A one-dimensional atom A₃B with contact forces

The real line holds three bosons A of mass 1 and charge −1 and a fixed centre B of charge 6. H = Σpᵢ²/2mᵢ + Σgᵢⱼδ(xᵢ − xⱼ) over six pairs (ħ = 1), with the charges' products g(AA) = 1 and g(AB) = −6. Is A₃B stable, and where is the bottom E of its spectrum?

Decimal bounds, including those on the margin of stability, are rounded outwards (lower ones down, upper ones up). Percentages come from the printed bounds.

A pair of reduced mass μ has the cusp exp(−κ|x|), with κ = −μg: κ(AA) = −1 × 1/2 = −1/2 and κ(AB) = 6 × 1 = 6. So AB is bound at −½ × 6 × 6 = −18.

Share each particle's kinetic energy equally among its attractive pairs (one for A), which then have reduced masses μ(AB) = 1. Dropping the AA repulsion leaves E ≥ −Σμg²/2 = −54.

Barta: E is at least the least Hψ/ψ of any positive ψ. The product ψ of the six cusps cancels every δ, and decays in each gap at the rate a = Σκ of the pairs spanning it. With vᵢ = −∂ᵢ ln ψ/mᵢ, the two orderings up to reflection have
ordering | a | v | Hψ/ψ = −Σ½mv² | probability
AAAB | 5, 11, 18 | −5, −6, −7, 0 | −25/2 − 18 − 49/2 = −55 | 5/23
AABA | 5, 11, 5 | −5, −6, 0, 5 | −25/2 − 18 − 25/2 = −43 | 18/23
The least value, in AAAB, proves E ≥ −55. The probabilities go as 1/Πa, and averaging gives E ≤ −1049/23 ≤ −45.6086.

The v need not be a gradient. Squaring ∂ᵢ + mᵢvᵢ proves E ≥ −max Σ½mv² whenever the separation speeds of two neighbours, before and after their exchange, add up to at least −2g: −2 for AA and 12 for AB. The centre B keeps v = 0. The optimum rounds to this, with v reversed and negated in mirror images.
ordering | v | Σ½mv²
AAAB | −4.47, −5.47, −6.47, 0 | 45.88135
AABA | −5, −6, 0, 5.53 | 45.79045
In AABA, for instance, AA has 2 × (−1) = −2, AB has 6 + 6 = 12 with ABAA and BA has 5.53 + 6.47 = 12 with AAAB. Hence E ≥ −45.88135.

For an upper bound, let the rate in a gap depend freely on the two groups that it separates: a = 5.2 for A–A₂B, 17.5 for B–A₃ and 11 for A₂–AB.
ordering | probability | v | Σ½mv² | contacts Σga
AAAB | 0.2291 | −5.2, −5.8, −6.5, 0 | 51.47 | 5.2 + 11 − 105 = −88.8
AABA | 0.7709 | −5.2, −5.8, 0, 5.2 | 43.86 | 5.2 − 66 − 31.2 = −92
The unrounded entries give E ≤ −45.6648, and sums of 3, 8 and 24 such functions, with identical particles told apart and then symmetrized, give −45.7048, −45.7195 and −45.7261 (0.77 s).

Against E ≤ −45.7261, relative gaps are 18% for shared kinetic energy, 20% for Barta and 0.19% for the unrounded v, whose bound is −45.8134 (5 ms). Dropping the AA repulsion lowers that to −54.000. Uncertified, the optimum's multipliers (and the trial state) give probability 0.748 (0.763) to AABA and 0.252 (0.237) to AAAB, while ⟨δ⟩ is 2.46 (2.52) for AA and 5.50 (5.50) for AB.

The same bound on the fragments gives thresholds of at least −33.1877 for A + A₂B, −18 for A₂ + AB and 0 for B + A₃. So A₃B is stable, by at least 12.5384, or about 27% of |E|.